Forces and potentials from energy bounds for ¹Σ⁺ and ³Σ⁺ in LiH₂³⁺ (line with spacings R and 3R/2, R = 1.25 bohr)

Two electrons move in the continuum around fixed nuclei: Li, H(1) and H(2) lie on a line in that order, with spacings R and 3R/2, where R = 1.25. In atomic units Ĥ = h₁ + h₂ + 1/r₁₂, with h = −∇²/2 − 3/r_Li − 1/r_H(1) − 1/r_H(2). Energies omit the nuclear repulsion, 3/1.25 + 1/1.875 + 3/3.125 ≈ 3.893. The point group is C∞v, of whose rotations about the z axis only multiples of 45° are used to sort the states. In each of the sectors ¹Σ⁺ (totally symmetric) and ³Σ⁺, the levels are E₀ ≤ E₁ ≤ …, with each multiplet counted once. What does an enclosure of E₀ prove about the exact state?

Bounds are rounded outwards (lower ones and ρ down, upper ones up), and the factor 2λ + 2c − s is rounded up. Relative widths come from the printed numbers.

Certified lower bounds on the levels of h include −5.640 (1σ), −2.774 (2σ), −1.860 (3σ) and −1.768 (4σ). Their sums bound the levels of Ĥ, as the repulsion is positive. Bazley's projection, 1/r₁₂ ≥ (Q r₁₂ Q)⁻¹ with Q spanned by the pairs of 42 orbitals, restores part of it:

sector | some low configurations without repulsion | Bazley's E₀ ≥ | Bazley's E₁ ≥
¹Σ⁺ | (1σ)² −11.280, 1σ 2σ −8.414, 1σ 3σ −7.500 | −9.707 | −7.659
³Σ⁺ | 1σ 2σ −8.414, 1σ 3σ −7.500, 1σ 4σ −7.408 | −7.756 | −7.038

A normalized ψ of K correlated Gaussians has λ = ⟨Ĥ⟩ and r = (Ĥ − λ)ψ. Even with half its kinetic energy, h is certified to stay above −11. So with T the electrons' kinetic energy and any s > 0, Ĥ + c ≥ (T + s)/2 for c = 22 + s/2. Given ρ ≤ E₁ and μ ≥ ⟨r|(Ĥ + c)⁻¹|r⟩, the weighted Temple inequality bounds λ − E₀ by ε = μ(ρ + c)/(ρ − λ). Where Bazley's bound on E₀ is closer, ε is the distance to that. The part χ of ψ orthogonal to the exact state lies above ρ and has ⟨χ|Ĥ − E₀|χ⟩ ≤ ε, so ‖χ‖² ≤ b = ε/(ρ − λ) and ⟨χ|T|χ⟩ ≤ τ = 2ε + (2λ + 2c − s)b. By hydrogen's inequality ⟨χ|1/r|χ⟩ ≤ ‖χ‖‖∇χ‖, its 1/r₁₂ is at most √(bτ), and its Σ1/r over both electrons twice that. For an operator A ≥ 0, √⟨A⟩ obeys the triangle inequality, so the exact mean lies between the two values (√⟨ψ|A|ψ⟩ ± √⟨χ|A|χ⟩)², once the larger is divided by 1 − b. Each step is rounded outwards, with μ covering the rounding of λ, and each ± has one more unit in its last digit for the rounding of the root before it.

¹Σ⁺ has ρ = −7.659, s = 5 and c = 24.5. Some smaller bases give:

K | λ | μ | ε | b | τ | √(T in ψ) ± √τ | exact T
32 | −9.57232 | 0.000733 | 0.00646 | 0.00338 | 0.0970 | 2.684 ± 0.313 | [5.6, 9.1]
64 | −9.572601 | 5.81×10⁻⁵ | 0.000512 | 0.000268 | 0.00769 | 2.6839 ± 0.0878 | [6.73, 7.69]
128 | −9.5726211 | 3.97×10⁻⁶ | 0.0000350 | 1.83×10⁻⁵ | 0.000525 | 2.6839 ± 0.0231 | [7.07, 7.33]

At K = 256 (54 s), λ = −9.57262243 and μ = 4.90×10⁻⁷. Rounding up, ε = 0.00000432, b = 0.00000432/1.91362243 = 2.26×10⁻⁶, τ = 2·0.00000432 + 24.86·2.26×10⁻⁶ = 6.49×10⁻⁵ and √(bτ) = 1.22×10⁻⁵.

A | mean in ψ | its root ± √(bound in χ) | exact mean | relative width
T | 7.203177 | 2.68387 ± 0.00807 | [7.159, 7.247] | 1.2%
1/r₁₂ | 1.546395 | 1.24354 ± 0.00351 | [1.537, 1.556] | 1.2%
Σ1/r_Li | 5.314383 | 2.30529 ± 0.00495 | [5.291, 5.338] | 0.88%
Σ1/r_H(1) | 1.719656 | 1.31136 ± 0.00495 | [1.706, 1.733] | 1.6%
Σ1/r_H(2) | 0.659390 | 0.81203 ± 0.00495 | [0.651, 0.668] | 2.6%

³Σ⁺ has ρ = −7.038, s = 5 and c = 24.5. Some smaller bases give:

K | λ | μ | ε | b | τ | √(T in ψ) ± √τ | exact T
32 | −7.7441 | 0.00365 | 0.0119 | 0.0169 | 0.506 | 2.410 ± 0.713 | [2.8, 10.0]
64 | −7.74571 | 0.000380 | 0.00938 | 0.0133 | 0.398 | 2.410 ± 0.632 | [3.1, 9.4]
128 | −7.745851 | 3.91×10⁻⁵ | 0.000965 | 0.00137 | 0.0410 | 2.410 ± 0.204 | [4.8, 6.9]

At K = 256 (49 s), λ = −7.745864 and μ = 5.65×10⁻⁶. Rounding up, ε = 0.000140, b = 0.000140/0.707864 = 0.000198, τ = 2·0.000140 + 28.51·0.000198 = 0.00593 and √(bτ) = 0.00109.

A | mean in ψ | its root ± √(bound in χ) | exact mean | relative width
T | 5.80994 | 2.4104 ± 0.0772 | [5.44, 6.19] | 13%
1/r₁₂ | 0.61559 | 0.7846 ± 0.0332 | [0.56, 0.67] | 18%
Σ1/r_Li | 3.70060 | 1.9237 ± 0.0468 | [3.52, 3.89] | 10%
Σ1/r_H(1) | 2.10211 | 1.4499 ± 0.0468 | [1.96, 2.25] | 14%
Σ1/r_H(2) | 0.96748 | 0.9836 ± 0.0468 | [0.87, 1.07] | 21%

The total energy E is E₀ ∈ [λ − ε, λ] plus the centres' own [3.8933, 3.8934]. The virial theorem gives the force on a uniform stretch, −R dE/dR = E + ⟨T⟩:

state | E | E + ⟨T⟩ | dE/dR | the frame tends to
¹Σ⁺ | [−5.6794, −5.6792] | [1.4796, 1.5678] | [−1.255, −1.183] | expand
³Σ⁺ | [−3.8528, −3.8524] | [1.5872, 2.3376] | [−1.88, −1.26] | expand

The exact means are ordered as follows.
T: ³Σ⁺ < ¹Σ⁺
1/r₁₂: ³Σ⁺ < ¹Σ⁺
Σ1/r_Li: ³Σ⁺ < ¹Σ⁺
Σ1/r_H(1): ¹Σ⁺ < ³Σ⁺
Σ1/r_H(2): ¹Σ⁺ < ³Σ⁺